Rydberg blockade on a 10-site fragment of the body-centred cubic lattice, at detuning Δ = 0.5

Among 10 atoms, the blockaded pairs are 1–3, 1–5, 2–4, 2–6, 3–7, 3–8, 4–7, 4–9, 4–10, 5–7, 5–8, 5–10, 6–9, 6–10. No such pair may be doubly excited. In units of half the Rabi frequency, H = −Σ σˣᵢ − Δk on the allowed configurations, where k counts excited atoms and Δ = 0.5. Bound the lowest energy E₀.

Bounds, including those on Hψ/ψ, ⟨k⟩ and the cliques' levels, are rounded outwards (lower ones down, upper ones up). Widths come from the printed bounds.

Keeping the blockade only inside the cliques {1}, {2,6}, {3,7}, {4,9}, {5,10}, {8} enlarges the space, which can only lower the energy. Each clique is then a superatom whose drive grows as √size, with lowest level −(0.5 + √(0.25 + 4×2))/2 > −1.687 and −(0.5 + √(0.25 + 4×1))/2 > −1.281, so E₀ ≥ −4×1.687 − 2×1.281 = −9.31.

Off-diagonal elements are ≤ 0, so E₀ ≥ min Hψ/ψ for any ψ > 0 (Barta). The N(k) configurations with k excitations leave at most F(k) atoms free to be excited. Take ψ = 0.94ᵏ. Then Hψ/ψ (last column) is lowest for an excited set that leaves the most free:
k | N | such a set | its free atoms | F | −k/0.94 − 0.5k − 0.94F ≥
0 | 1 | {} | {1…10} | 10 | −9.4
1 | 10 | {1} | {2,4,6…10} | 7 | −8.15
2 | 31 | {1,8} | {2,4,6,7,9,10} | 6 | −8.77
3 | 36 | {1,7,8} | {2,6,9,10} | 4 | −8.46
4 | 20 | {1,2,7,8} | {9,10} | 2 | −8.14
5 | 6 | {1,2,7,8,9} | {10} | 1 | −8.76
6 | 1 | {1,2,7,8,9,10} | {} | 0 | −9.39
So this ψ gives E₀ ≥ −9.40. From above, ψ = 1.3ᵏ weights the rows by N×1.69ᵏ ≈ 1, 16.9, 88.5, 174, 163, 82.7, 23.3. The unrounded weights give ⟨k⟩ ≥ 3.497, so E₀ ≤ −(0.5 + 2/1.3)⟨k⟩ ≤ −7.12.

Now let ψ be any function of k. Barta gives E₀ ≥ −8.47 if every ratio r(k) = ψ(k+1)/ψ(k) has F(k)r(k) ≤ 8.47 − 0.5k − k/r(k−1). Rounding each down:
  r(0) = 8.47/10 → 0.847
  r(1) = (8.47 − 0.5 − 1/0.847)/7 → 0.969
  r(2) = (8.47 − 1 − 2/0.969)/6 → 0.901
  r(3) = (8.47 − 1.5 − 3/0.901)/4 → 0.91
  r(4) = (8.47 − 2 − 4/0.91)/2 → 1.037
  r(5) = (8.47 − 2.5 − 5/1.037)/1 → 1.148
and finally 8.47 − 3 − 6/1.148 ≈ 0.24 ≥ 0. This is a tridiagonal eigenproblem with squared off-diagonals (k+1)F(k) = 10, 14, 18, 16, 10, 6. Rayleigh's upper bound replaces F(k) by its mean (k+1)N(k+1)/N(k), giving 10, 2²×31/10 ≈ 12.4, 3²×36/31 ≈ 10.5, 4²×20/36 ≈ 8.89, 5²×6/20 ≈ 7.50, 6²×1/6 ≈ 6.00.

Or each excited atom brings its own factor:
atoms | neighbours | factor | true occupation ≈
1, 2, 8, 9 | 1: {3,5} | 1.05 | 0.60
3, 6 | 3: {1,7,8} | 0.6 | 0.01
7, 10 | 7: {3,4,5} | 1.05 | 0.59
4, 5 | 4: {2,7,9,10} | 0.6 | 0.003
Of the 105 configurations, none is worse than the first of these three:
  {1,2,7,8,9,10} excited, none free: −3 − 6/1.05 ≥ −8.715
  none excited, all free: −6×1.05 − 4×0.6 ≥ −8.700
  {3,4,5,6} excited, none free: −2 − 4/0.6 ≥ −8.667
So E₀ ≥ −8.715, against −9.40 with one factor.

Barta's and Rayleigh's bounds, each optimized separately, with parameters counted after symmetry and widths relative to the 4.7362 that driving provably gains below −3:
  ψ(k), from the two tridiagonal eigenvalues (6 parameters): [−8.4635, −7.2150], 26%
  a factor per excited atom (4 parameters): [−8.7016, −7.7314], 20%
  × a function of k (9 parameters): [−8.1535, −7.7332], 8.9%
  × a factor per free atom (13 parameters): [−7.7696, −7.7359], 0.71%
  × second-neighbour pair factors (19 parameters): [−7.7490, −7.7360], 0.27%
  eigenvector (all 105 configurations): [−7.7363, −7.7362]

Eigenvectors also give E₀ ≥ −6.8895 at Δ = 0.25 and −8.6859 at 0.75. By concavity in Δ, the ground state's ⟨k⟩ lies between 4(7.7362 − 6.8895) = 3.3868 and 4(8.6859 − 7.7362) = 3.7988.